A particle on a graph of six sites and eight bonds with four leads

A particle hops with amplitude −1 along the bonds 1–2, 2–3, 2–4, 3–4, 3–5, 3–6, 4–5, 4–6, and along semi-infinite chains: one at site 3, one at site 4 and two at site 6. The graph's sites have energies ε, and the chains' sites 0. Is the bottom of the spectrum, E₀, a bound state below the band edge −2?
  (a) ε = (0, 0, 0, 0, 0, 0)
  (b) ε = (1, 2, 0, 0, 2, 0)
  (c) ε = (1, 1, 1, 1, 1, 0)
  (d) ε = (0, 0, 1, 1, 0, 1)

Bounds are rounded outwards (lower ones down, upper ones up). Percentages come from the rounded numbers as printed.

(a) No hopping is positive, so for any positive ψ, H minus the ratios Hψ/ψ is a sum of squares. The least ratio is therefore a lower bound, even if ψ is not normalizable. Let ψ change by a factor x with each step out along a chain, where the ratio is then −x − 1/x. With x = 1/3 and ψ = (6, 20, 30, 30, 18, 23), Hψ on the graph is
  −20, −6 − 30 − 30 = −66, −20 − 30 − 18 − 23 − 10 = −101, −20 − 30 − 18 − 23 − 10 = −101, −30 − 30 = −60, −30 − 30 − 46/3 = −226/3
The least ratio is −101/30 there and −10/3 outside, so E₀ ≥ −101/30 ≥ −3.3667.

For an upper bound, take x = 1/3 and ψ = (2, 6, 9, 9, 5, 7). A chain at site i has the amplitudes ψᵢx, ψᵢx², …, which add ψᵢ²x²/(1 − x²) to the squared norm and −2ψᵢ²x/(1 − x²) to the energy. Over the chains Σψᵢ² = 260, so ⟨H⟩ = [−2(12 + 54 + 54 + 81 + 45 + 63 + 45 + 63) − 260·(3/4)]/[276 + 260·(1/8)] = −2058/617 ≤ −3.3354. As that is below −2, the particle binds.

Hence −3.3667 ≤ E₀ ≤ −3.3354, a gap of 2.3% of the trial state's binding energy (3.3354 − 2 = 1.3354). Numerically (uncertified) E₀ ≈ −3.3383, so the lower bound has 91% of the slack.

(b) With x = 3/8 and ψ = (4, 13, 30, 30, 12, 26), Hψ is
  4 − 13 = −9, 26 − 4 − 30 − 30 = −38, −13 − 30 − 12 − 26 − 45/4 = −369/4, −13 − 30 − 12 − 26 − 45/4 = −369/4, 24 − 30 − 30 = −36, −30 − 30 − 39/2 = −159/2
The least ratio is −123/40 there and −73/24 outside, so E₀ ≥ −3.075.

For an upper bound, take x = 3/8 and ψ = (1, 3, 7, 7, 3, 6). Over the chains Σψᵢ² = 170, so ⟨H⟩ = [−2(3 + 21 + 21 + 49 + 21 + 42 + 21 + 42) + 1 + 18 + 18 − 170·(48/55)]/[153 + 170·(9/55)] = −6065/1989 ≤ −3.0492. As that is below −2, the particle binds.

Hence −3.075 ≤ E₀ ≤ −3.0492, a gap of 2.5% of the trial state's binding energy (3.0492 − 2 = 1.0492). Numerically E₀ ≈ −3.0525, so the lower bound has 87% of the slack.

(c) With x = 4/9 and ψ = (5, 16, 27, 27, 15, 30), Hψ is
  5 − 16 = −11, 16 − 5 − 27 − 27 = −43, 27 − 16 − 27 − 15 − 30 − 12 = −73, 27 − 16 − 27 − 15 − 30 − 12 = −73, 15 − 27 − 27 = −39, −27 − 27 − 80/3 = −242/3
The least ratio is −73/27 there and −97/36 outside, so E₀ ≥ −73/27 ≥ −2.7038.

For an upper bound, take x = 4/9 and ψ = (1, 4, 7, 7, 4, 8). Over the chains Σψᵢ² = 226, so ⟨H⟩ = [−2(4 + 28 + 28 + 49 + 28 + 56 + 28 + 56) + 1 + 16 + 49 + 49 + 16 − 226·(72/65)]/[195 + 226·(16/65)] ≤ −2.6865. As that is below −2, the particle binds.

Hence −2.7038 ≤ E₀ ≤ −2.6865, a gap of 2.5% of the trial state's binding energy (2.6865 − 2 = 0.6865). Numerically E₀ ≈ −2.6877, so the lower bound has 93% of the slack.

(d) With x = 4/9 and ψ = (9, 23, 27, 27, 20, 19), Hψ is
  −23, −9 − 27 − 27 = −63, 27 − 23 − 27 − 20 − 19 − 12 = −74, 27 − 23 − 27 − 20 − 19 − 12 = −74, −27 − 27 = −54, 19 − 27 − 27 − 152/9 = −467/9
The least ratio is −74/27 there and −97/36 outside, so E₀ ≥ −74/27 ≥ −2.7408.

For an upper bound, take x = 3/7 and ψ = (2, 6, 7, 7, 5, 5). Over the chains Σψᵢ² = 148, so ⟨H⟩ = [−2(12 + 42 + 42 + 49 + 35 + 35 + 35 + 35) + 49 + 49 + 25 − 148·(21/20)]/[188 + 148·(9/40)] = −6024/2213 ≤ −2.7220. As that is below −2, the particle binds.

Hence −2.7408 ≤ E₀ ≤ −2.7220, a gap of 2.6% of the trial state's binding energy (2.722 − 2 = 0.722). Numerically E₀ ≈ −2.7231, so the lower bound has 94% of the slack.